Ranking four arrangements of B₃¹³⁺ at R = 0.6 bohr

Two electrons move in the continuum around fixed charges Z = 5, 5 and 5. In atomic units Ĥ is the sum of h = −∇²/2 − ΣZ/r for each electron and the Coulomb energies among the electrons and among the centres. With R = 0.6, the shapes are:
(a) B(1), B(2) and B(3) lie on a line in that order, with spacing R (D∞h)
(b) B(1) and B(3) are each a distance R from B(2), at an angle of 90° (C2v, in the yz plane)
(c) B(1) and B(3) are each a distance R from B(2), at an angle of 120° (C2v, in the yz plane)
(d) B(1), B(2) and B(3) form an equilateral triangle of side R (D3h)
How are their lowest singlets and triplets ordered?

Bounds are rounded outwards (lower ones down, upper ones up). Widths come from the printed bounds.

Each shape's own Coulomb energy, and certified bounds on its lowest one-electron levels, are:

shape | centres' energy | lower bounds on the levels of h
(a) | 2·25/0.6 + 25/1.2 ≈ 104.167 | 1σg −29.929, 1σu −25.037, 2σg −21.720
(b) | 2·25/0.6 + 25/0.8485 ≈ 112.80 | 1a₁ −31.155, 1b₂ −25.662, 2a₁ −23.615
(c) | 2·25/0.6 + 25/1.0392 ≈ 107.390 | 1a₁ −30.381, 1b₂ −25.326, 2a₁ −22.413
(d) | 3·25/0.6 = 125 | 1a₁′ −33.111, 1e′ −25.684, 1a₂″ −17.387

The electrons' repulsion is positive, so filling those levels gives a lower bound, called bare. Bazley's bound restores part of the repulsion, by the Cauchy–Schwarz inequality 1/r₁₂ ≥ (Q r₁₂ Q)⁻¹ on a set Q of orbital pairs. Correlated Gaussians give the upper bound. If that lies below Bazley's bound ρ on the next level of the same symmetry (or a later one, if several are treated together), their residual, weighted by the inverse kinetic energy, gives a third lower bound (Temple and Lehmann). The lowest singlet has no node and so is totally symmetric, while for other spins the lower bounds are taken over every symmetry and Gaussians are tried in the likeliest. The leading configurations' weights are uncertified. Energies below include the centres' own, unrounded. Each enclosure's width is divided by the difference between the table's highest and lowest upper bounds, and braces group overlapping enclosures.

singlet | lowest found | bare | Bazley | best enclosure | width
(a) | ¹Σg⁺ (1σg)² 98% | 44.308 | 46.727 | [46.9267882, 46.9268563] | 0.00047%
(b) | ¹A₁ (1a₁)² 99% | 50.486 | 52.835 | [52.990317, 52.990468] | 0.0011%
(c) | ¹A₁ (1a₁)² 98% | 46.627 | 49.035 | [49.201511, 49.201645] | 0.00093%
(d) | ¹A₁′ (1a₁′)² over 99% | 58.778 | 61.168 | [61.2883078, 61.2883402] | 0.00023%

So (a) < (c) < (b) < (d), with (a) the lowest of these by at least 2.2746547. Of 6 comparisons with the upper bounds, the bare bounds settle 5, Bazley's 6 and the best 6. Without the centres' energy the order is (d) < (b) < (c) < (a).

triplet | lowest found | bare | Bazley | best enclosure | width
(a) | ³Σu⁺ 1σg 1σu over 99% | 49.200 | 50.573 | [50.6155592, 50.6156104] | 0.00030%
(b) | ³B₂ 1a₁ 1b₂ over 99% | 55.979 | 57.469 | [57.531815, 57.531922] | 0.00062%
(c) | ³B₂ 1a₁ 1b₂ over 99% | 51.682 | 53.107 | [53.142975, 53.143089] | 0.00066%
(d) | ³E′ 1a₁′ 1e′ over 99% | 66.205 | 67.872 | [67.9027572, 67.9027902] | 0.00019%

So (a) < (c) < (b) < (d), with (a) the lowest of these by at least 2.5273646. Of 6 comparisons with the upper bounds, the bare bounds settle 6, Bazley's 6 and the best 6. Without the centres' energy the order is (d) < (b) < (c) < (a).